Two-electron density-matrix bounds for ZnF⁺, (6e, 7o)

The bond length is set to 1.72 Å. H is the Coulomb Hamiltonian of 6 electrons in the 7 natural orbitals of a ¹A₁ CASSCF/def2-SVP solution, with 16 inner orbitals (9 a₁, 1 a₂, 3 b₁, 3 b₂) kept full. This finite model is defined by its integrals in double precision, and its lower bounds say nothing about the continuum.

Orbitals (C2v labels; main atomic weights; outer means beyond the valence shells):
1 (b₁), 2 (b₂): F 2pπ
3 (a₁): σ; F 2p 83%, Zn 4s 12%
4 (a₁): partly outer σ
5 (b₁), 6 (b₂): outer F pπ
7 (a₁): outer F dσ

The determinant Φ with occupations |2220000⟩ lies at −1876.6025 hartree. E is H's lowest singlet eigenvalue, in millihartree (mEh) from there, and −E will be called the correlation energy. How closely does each positivity condition bound E, and what does it forbid?

Energy bounds are rounded outwards (lower ones down, upper ones up). The gaps and percentages that follow come from the printed numbers, and are rounded down where marked ≥.

⟨H⟩ is linear in the one- and two-electron density matrices (the moments), so its minimum under conditions that every state obeys is a lower bound, here certified in interval arithmetic. The minimizing moments are called the optimum. With annihilators a, occupations n = a†a and their total N, ⟨B†B⟩ ≥ 0 for any linear combination B of monomials aa (D), a†a† (Q) or a†a (G). For aaa (T1) or a†aa (T2), the three-electron terms cancel in ⟨B†B + BB†⟩ ≥ 0. The moments are spin-invariant, and obey the sum rules ⟨X(N − 6)⟩ = ⟨XS_z⟩ = 0 for X = 1 or a†a. So the 6 electrons form 6 singlet and 9 triplet pairs, and the 8 holes 10 and 18. The 209 distinct moments fill blocks of these sizes.
operators | A₁ | A₂ | B₁ | B₂
D, Q, spin 0 | 12 | 4 | 6 | 6
D, Q, spin 1 | 5 | 4 | 6 | 6
G, spin 0 | 17 | 8 | 12 | 12
G, spin 1 | 17 | 8 | 12 | 12
T1, spin 1/2 | 32 | 24 | 28 | 28
T1, spin 3/2 | 7 | 12 | 8 | 8
T2, spin 1/2 | 99 | 72 | 86 | 86
T2, spin 3/2 | 39 | 36 | 36 | 36

H couples Φ by V = 200 mEh to a function with occupations |2202000⟩ that lies Δ = 1852 above it, so those two alone reach about Δ/2 − √(V² + Δ²/4) = −21. Full CI (142 ¹A₁ functions) gives a state Ψ with the leading weights |2220000⟩ 0.967, |2202000⟩ 0.0069, |1211100⟩ 0.0067, |2111010⟩ 0.0067, |1120110⟩ 0.0050, |0220200⟩ 0.0030 and occupations 1.981, 1.981, 1.971, 0.029, 0.019, 0.019, 0.001. Ψ proves E ≤ −106.536 and is numerically exact, so a lower bound's gap to that is its own slack. Among cheaper upper bounds, CISD (30 functions) gives −102.3, CISDT (72 functions) gives −102.9 and CISDTQ (121 functions) gives −106.440.

In the ladder, Pauli caps each spin orbital at one electron. An eigenvalue is the least value of a condition's mean square over B with coefficients of norm 1, and the last column has those below −10⁻⁵ of the next two conditions, at each optimum.
conditions | E ≥ | gap | gap over −E | seconds | eigenvalues
D | −942 | 835.464 | 784% | 0.03 | Q −1.7, G −3.7
D+Pauli | −783 | 676.464 | 635% | 0.03 | Q −0.88, G −1.3
DQ | −628 | 521.464 | 489% | 0.04 | G −0.88, T1 −0.18
DG | −111.73 | 5.194 | 4.9% | 0.06 | Q −0.012, T1 −0.012
DQG | −109.15 | 2.614 | 2.5% | 0.07 | T1 −0.0011, T2 −0.0012
DQG+T1 | −108.510 | 1.974 | 1.9% | 0.2 | T2 −0.00052
DQG+T2 | −106.783 | 0.247 | 0.23% | 0.9 | –
DQG+T1+T2 | −106.783 | 0.247 | 0.23% | 0.8 | –

D alone lets orbital 3 [σ] hold 2.73 electrons, and Pauli closes 19% of the D gap.

The D+Pauli optimum violates Q, for example on orbital 3 [σ]. For B = a†₃↑a†₃↓, B†B = (1−n₃↑)(1−n₃↓) = 1 − n₃↑ − n₃↓ + n₃↑n₃↓ has the mean 0.008 in Ψ, but −0.400 in that optimum. In all, Q closes 23% of the D+Pauli gap. Imposing this inequality alone gains next to nothing.

The DQ optimum violates G, for example on orbitals 1 [F 2pπ], 3 [σ], 4 [partly outer σ] and 5 [outer F pπ]. Take B₁ = a†₄↓a₃↓, B₂ = a†₅↑a₁↑ and B₃ = a†₃↑a₄↑.
rounded mean of | Ψ | DQ
B₁†B₁ = n₃↓(1−n₄↓) = n₃↓ − n₃↓n₄↓ | 0.985 | 0.925
B₂†B₂ = n₁↑(1−n₅↑) = n₁↑ − n₁↑n₅↑ | 0.990 | 0.925
B₃†B₃ = (1−n₃↑)n₄↑ = n₄↑ − n₃↑n₄↑ | 0.014 | 0.074
B₁†B₂ = a†₃↓a₄↓a†₅↑a₁↑ = −a†₃↓a†₅↑a₄↓a₁↑ | 0.007 | 0.001
B₁†B₃ = a†₃↓a₄↓a†₃↑a₄↑ = a†₃↑a†₃↓a₄↓a₄↑ | −0.084 | −0.264
B₂†B₃ = a†₁↑a₅↑a†₃↑a₄↑ = −a†₁↑a†₃↑a₅↑a₄↑ | −0.034 | −0.261
For B = B₁ + B₂ + 3B₃, the last column gives ⟨B†B⟩ = 0.925 + 0.925 + 9×0.074 + 2×0.001 − 6×0.264 − 6×0.261 = −0.632, against 1.407 in Ψ. In all, G closes 99.5% of the DQ gap. Imposing this 3×3 block alone gives E ≥ −593, or 6.7% of the gain from G. All of G on these 4 orbitals gives E ≥ −422, or 40% of that gain.

The DG optimum violates Q, for example on orbitals 1 [F 2pπ], 3 [σ] and 4 [partly outer σ]. Take B₁ = a†₄↑a†₄↓, B₂ = a†₃↑a†₃↓ and B₃ = a†₁↑a†₁↓.
rounded mean of | Ψ | DG
B₁†B₁ = (1−n₄↑)(1−n₄↓) = 1 − n₄↑ − n₄↓ + n₄↑n₄↓ | 0.9786 | 0.9789
B₂†B₂ = (1−n₃↑)(1−n₃↓) = 1 − n₃↑ − n₃↓ + n₃↑n₃↓ | 0.0078 | 0.0079
B₃†B₃ = (1−n₁↑)(1−n₁↓) = 1 − n₁↑ − n₁↓ + n₁↑n₁↓ | 0.0035 | 0.0032
B₁†B₂ = a₄↓a₄↑a†₃↑a†₃↓ = a†₃↑a†₃↓a₄↓a₄↑ | −0.0838 | −0.0911
B₁†B₃ = a₄↓a₄↑a†₁↑a†₁↓ = a†₁↑a†₁↓a₄↓a₄↑ | −0.0131 | −0.0242
B₂†B₃ = a₃↓a₃↑a†₁↑a†₁↓ = a†₁↑a†₁↓a₃↓a₃↑ | 0.0017 | −0.0007
For B = B₁ + 7B₂ + 4B₃, the last column gives ⟨B†B⟩ = 0.9789 + 49×0.0079 + 16×0.0032 − 14×0.0911 − 8×0.0242 − 56×0.0007 = −0.0910, against 0.2340 in Ψ. In all, Q closes 50% of the DG gap. Imposing this 3×3 block alone gives E ≥ −111.59, or 5.4% of the gain from Q. All of Q on these 3 orbitals gives E ≥ −111.58, or 5.8% of that gain.

The DQG optimum violates T1, for example on orbitals 1 [F 2pπ], 3 [σ], 4 [partly outer σ] and 5 [outer F pπ]. Take B₁ = a₅↓a₄↑a₁↑ and B₂ = a₄↓a₄↑a₃↑ (braces are anticommutators).
rounded mean of | Ψ | DQG
{B₁†, B₁} = n₁↑n₄↑n₅↓ + (1−n₁↑)(1−n₄↑)(1−n₅↓) = 1 − n₁↑ − n₄↑ − n₅↓ + n₁↑n₄↑ + n₁↑n₅↓ + n₄↑n₅↓ | 0.00691 | 0.00724
{B₂†, B₂} = n₃↑n₄↑n₄↓ + (1−n₃↑)(1−n₄↑)(1−n₄↓) | 0.00082 | −0.00005
{B₁†, B₂} = [n₄↑ + (1−n₄↑)]a†₁↑a†₅↓a₄↓a₃↑ = a†₁↑a†₅↓a₄↓a₃↑ | −0.00096 | −0.00142
The last column's −0.00005 for B₂ is already impossible, and the cross term makes it worse. For B = B₁ + 4B₂, ⟨B†B + BB†⟩ = 0.00724 − 16×0.00005 − 8×0.00142 = −0.00492, against 0.01235 in Ψ. In all, T1 closes 24% of the DQG gap. Imposing this 2×2 block alone gains next to nothing. All of T1 on these 4 orbitals gives E ≥ −109.12, or 4.7% of the gain from T1.

The DQG optimum violates T2, for example on orbitals 1 [F 2pπ], 3 [σ], 4 [partly outer σ] and 5 [outer F pπ]. Take B₁ = a†₅↓a₅↑a₃↑ and B₂ = a†₄↓a₅↑a₁↑.
rounded mean of | Ψ | DQG
{B₁†, B₁} = n₃↑n₅↑(1−n₅↓) + (1−n₃↑)(1−n₅↑)n₅↓ = n₅↓ + n₃↑n₅↑ − n₃↑n₅↓ − n₅↑n₅↓ | 0.00689 | 0.00717
{B₂†, B₂} = n₁↑(1−n₄↓)n₅↑ + (1−n₁↑)n₄↓(1−n₅↑) | 0.00036 | 0.00008
{B₁†, B₂} = −[n₅↑ + (1−n₅↑)]a†₃↑a†₄↓a₅↓a₁↑ = −a†₃↑a†₄↓a₅↓a₁↑ | 0.00096 | 0.00142
In the last column the cross term's size exceeds the Cauchy–Schwarz limit √(0.00717×0.00008) = 0.00076. For B = B₁ − 4B₂, ⟨B†B + BB†⟩ = 0.00717 + 16×0.00008 − 8×0.00142 = −0.00291, against 0.00497 in Ψ. In all, T2 closes 91% of the DQG gap. Imposing this 2×2 block alone gains next to nothing. All of T2 on these 4 orbitals gives E ≥ −109.08, or 3.0% of the gain from T2.

The DQG+T1 optimum violates T2, for example on orbitals 3 [σ], 4 [partly outer σ] and 7 [outer F dσ]. Take B₁ = a†₄↓a₇↑a₃↑ and B₂ = a†₇↓a₇↑a₃↑.
rounded mean of | Ψ | DQG+T1
{B₁†, B₁} = n₃↑(1−n₄↓)n₇↑ + (1−n₃↑)n₄↓(1−n₇↑) = n₄↓ − n₃↑n₄↓ + n₃↑n₇↑ − n₄↓n₇↑ | 0.00772 | 0.00808
{B₂†, B₂} = n₃↑n₇↑(1−n₇↓) + (1−n₃↑)(1−n₇↑)n₇↓ | 0.00001 | −0.00001
{B₁†, B₂} = −[n₃↑n₇↑ − (1−n₃↑)(1−n₇↑)]a†₇↓a₄↓ = (1 − n₃↑ − n₇↑)a†₇↓a₄↓ | 0.00029 | 0.00064
The last column's −0.00001 for B₂ is already impossible, and the cross term makes it worse. For B = B₁ − 8B₂, ⟨B†B + BB†⟩ = 0.00808 − 64×0.00001 − 16×0.00064 = −0.00280, against 0.00372 in Ψ. In all, T2 closes 87% of the DQG+T1 gap. Imposing this 2×2 block alone gives E ≥ −108.433, or 4.5% of the gain from T2. All of T2 on these 3 orbitals gives E ≥ −108.268, or 14% of that gain.

The optima's moments, here and above, are uncertified. In this selection, n with no arrow counts both spins, and S is an orbital's spin.
rounded mean of | Ψ | DQG+T1+T2 | DQG+T1 | DQG | DQ
n₁, n₂ | 1.981 | 1.981 | 1.980 | 1.979 | 1.849
n₃ | 1.971 | 1.971 | 1.970 | 1.970 | 1.851
n₄ | 0.029 | 0.029 | 0.031 | 0.031 | 0.149
n₅, n₆ | 0.019 | 0.019 | 0.020 | 0.020 | 0.150
n₇ | 0.001 | 0.001 | 0.001 | 0.001 | 0.002
a†₄↑a†₄↓a₃↓a₃↑ | −0.084 | −0.084 | −0.086 | −0.086 | −0.264
a†₅↑a†₅↓a₁↓a₁↑ | −0.056 | −0.056 | −0.057 | −0.057 | −0.263
a†₇↑a†₇↓a₃↓a₃↑ | −0.018 | −0.018 | −0.018 | −0.020 | −0.031
S₃·S₄ | −0.009 | −0.009 | −0.010 | −0.009 | 0.000
S₁·S₅ | −0.008 | −0.008 | −0.009 | −0.008 | −0.002

So −106.783 ≤ E ≤ −106.536. CISD provably holds at least 102.3/109.15 ≥ 93.7% of the correlation energy by DQG, and 102.3/106.783 ≥ 95.8% by DQG+T1+T2.